Spin conditions in density-matrix bounds: GeH at 2.7 Å, (5e, 5o)

The bond is stretched from 1.60 to 2.7 Å. H is the Coulomb Hamiltonian of 5 electrons in the 5 natural orbitals of a ²B₁ CASSCF/cc-pVTZ solution, with 14 inner orbitals (7 a₁, 1 a₂, 3 b₁, 3 b₂) kept full. This finite model is defined by its integrals in double precision, and its lower bounds say nothing about the continuum.

Orbitals (C2v labels; main atomic weights):
1 (a₁): Ge 4sσ
2 (a₁): σ; H 1s 55%, Ge 4p 44%
3 (b₁): Ge 4pπ
4 (a₁): σ*; Ge 4p 55%, H 1s 43%
5 (b₂): Ge 4pπ

The determinant Φ with occupations |22100⟩ and unpaired spins up lies at −2075.8252 hartree. E is H's lowest doublet eigenvalue, in millihartree (mEh) from there, and −E will be called the correlation energy. How much does each way of imposing the spin tighten the lower bound, and can the bounds order the doublet and the quartet of this H?

Energy bounds are rounded outwards (lower ones down, upper ones up). The gaps and percentages that follow come from the printed numbers, and are rounded up where marked ≤.

⟨H⟩ is linear in the one- and two-electron density matrices (the moments), so its minimum under conditions that every state obeys is a lower bound, here certified in interval arithmetic. The minimizing moments are called the optimum. With annihilators a, occupations n = a†a and their total N, ⟨B†B⟩ ≥ 0 for any linear combination B of monomials aa (D), a†a† (Q) or a†a (G). For aaa (T1) or a†aa (T2), the three-electron terms cancel in ⟨B†B + BB†⟩ ≥ 0. T2′ is ⟨B†B + CC†⟩ ≥ 0, where C is of type a†aa and B adds single annihilators to it.

Full CI (18 ²B₁ functions) gives a state Ψ with the leading weights |22100⟩ 0.833, |20120⟩ 0.118, |21110⟩ 0.028, |02102⟩ 0.013, |11102⟩ 0.0034, |00122⟩ 0.0020 and occupations 1.963, 1.727, 1.000, 0.271, 0.040. Ψ proves E ≤ −69.769 and is numerically exact, so a lower bound's gap to that is its own slack. The lowest quartet (⁴B₁, led by |21110⟩ 0.980, |01112⟩ 0.016) is at most −14.943 and the lowest sextet (⁶A₂, led by |11111⟩ 1.00) is at most 166.4.

With only ⟨X(N − 5)⟩ = 0, for X = 1 or a†a, every spin is admitted. ⟨X(S_z − 1/2)⟩ = 0 admits every S ≥ 1/2. ⟨S²⟩ = 3/4 can also be put on spin-averaged moments. One can also fix ⟨S²⟩ together with any S_z of the doublet. In the top component, S_z = 1/2, which is Ψ's and has 3 ↑ and 2 ↓ electrons, ⟨S₋S₊⟩ = 3/4 − 1/2×3/2 = 0, so ⟨XS₊⟩ = 0 as well.

Lower bounds on E, with gaps over the correlation energy:
imposed | moments | DQG | DQG+T1 | DQG+T1+T2′ | seconds | ⟨S²⟩ at DQG
no spin | 76 | −76.12 (9.1%) | −70.748 (1.4%) | −69.825 (0.080%) | 0.05/0.08/0.2 | 0.92
S², averaged | 76 | −75.49 (8.2%) | −70.747 (1.4%) | −69.818 (0.070%) | 0.05/0.08/0.2 | 0.75
S_z = 1/2 alone | 165 | −71.648 (2.7%) | −69.907 (0.20%) | −69.772 (0.0043%) | 0.07/0.1/0.4 | 0.79
S², S_z = 1/2, S₊ | 165 | −71.184 (2.0%) | −69.889 (0.17%) | −69.771 (≤ 0.0029%) | 0.1/0.1/0.5 | 0.75

The top component closes 75% of the averaged DQG gap.

With S_z = 1/2 alone, the DQG optimum breaks ⟨XS₊⟩ = 0 for X = a†₃↓a₃↑.
term of XS₊ | Ψ | that optimum
a†₁↑a†₃↓a₃↑a₁↓ | 0.000 | 0.003
a†₂↑a†₃↓a₃↑a₂↓ | −0.010 | −0.008
n₃↓ − n₃↑n₃↓ | 0.019 | 0.031
a†₃↓a†₄↑a₄↓a₃↑ | −0.009 | −0.009
a†₃↓a†₅↑a₅↓a₃↑ | 0.000 | 0.005
sum | 0.000 | 0.022

Even in the top component, the DQG optimum violates T1, for example on orbitals 1 [Ge 4sσ], 2 [σ], 4 [σ*] and 5 [Ge 4pπ]. Take B₁ = a₅↑a₂↓a₁↓ and B₂ = a₅↓a₄↑a₁↓ (braces are anticommutators).
rounded mean of | Ψ | DQG
{B₁†, B₁} = n₁↓n₂↓n₅↑ + (1−n₁↓)(1−n₂↓)(1−n₅↑) = 1 − n₁↓ − n₂↓ − n₅↑ + n₁↓n₂↓ + n₁↓n₅↑ + n₂↓n₅↑ | 0.000 | 0.001
{B₂†, B₂} = n₁↓n₄↑n₅↓ + (1−n₁↓)(1−n₄↑)(1−n₅↓) | 0.000 | 0.000
{B₁†, B₂} = [n₁↓ + (1−n₁↓)]a†₂↓a†₅↑a₅↓a₄↑ = a†₂↓a†₅↑a₅↓a₄↑ | 0.000 | 0.008
In the last column B₂ has a mean square of about zero, which by Cauchy–Schwarz leaves no room for such a cross term. For B = B₁ − B₂, ⟨B†B + BB†⟩ = 0.001 + 0.000 − 2×0.008 = −0.015, against 0.000 in Ψ. Alone, this 2×2 block gives E ≥ −71.024, closing 11% of the gap.

There too, the DQG optimum violates T2, for example on orbitals 2 [σ], 4 [σ*] and 5 [Ge 4pπ]. Take B₁ = n₅↑a₄↑, B₂ = n₅↓a₄↑ and B₃ = a†₅↓a₅↑a₂↓.
rounded mean of | Ψ | DQG
{B₁†, B₁} = n₄↑n₅↑ + (1−n₄↑)n₅↑ = n₅↑ | 0.020 | 0.028
{B₂†, B₂} = n₄↑n₅↓ + (1−n₄↑)n₅↓ | 0.020 | 0.022
{B₃†, B₃} = n₂↓n₅↑(1−n₅↓) + (1−n₂↓)(1−n₅↑)n₅↓ | 0.000 | 0.002
{B₁†, B₂} = n₄↑n₅↑n₅↓ + (1−n₄↑)n₅↑n₅↓ = n₅↑n₅↓ | 0.020 | 0.022
{B₁†, B₃} = a†₅↓a₅↑a₂↓a†₄↑a†₅↑a₅↑ = −a†₄↑a†₅↓a₅↑a₂↓ | 0.000 | −0.008
{B₂†, B₃} = a†₄↑a†₅↓a₅↓a†₅↓a₅↑a₂↓ = a†₄↑a†₅↓a₅↑a₂↓ | 0.000 | 0.008
For B = B₁ − B₂ + B₃, the last column gives ⟨B†B + BB†⟩ = 0.028 + 0.022 + 0.002 − 2×0.022 − 2×0.008 − 2×0.008 = −0.024, against 0.000 in Ψ. Alone, this 3×3 block gives E ≥ −71.055, closing 9.1% of the gap.

With averaged moments, the DQG optimum violates T1, for example on orbitals 2 [σ] and 3 [Ge 4pπ]. For B = a₃↓a₃↑a₂↑, {B†, B} = n₂↑n₃↑n₃↓ + (1−n₂↑)(1−n₃↑)(1−n₃↓) = 1 − n₂↑ − n₃↑ − n₃↓ + n₂↑n₃↑ + n₂↑n₃↓ + n₃↑n₃↓ has the rounded mean 0.000 in the averaged Ψ, but −0.010 in that optimum.

The quartet is bounded with averaged moments and ⟨S²⟩ = 15/4. With the top component's bounds and the two trial energies, that encloses its height above the doublet.
conditions | quartet ≥ | at least | at most
DQG | −23.14 | −23.14 − (−69.769) = 46.629 | −14.943 − (−71.184) = 56.241
DQG+T1 | −15.620 | −15.620 − (−69.769) = 54.149 | −14.943 − (−69.889) = 54.946
DQG+T1+T2′ | −14.963 | −14.963 − (−69.769) = 54.806 | −14.943 − (−69.771) = 54.828
DQG proves that the doublet is the lower of the two in these orbitals, and the last rung pins the splitting to a width of 0.022, or 0.040% of the trial energies' difference.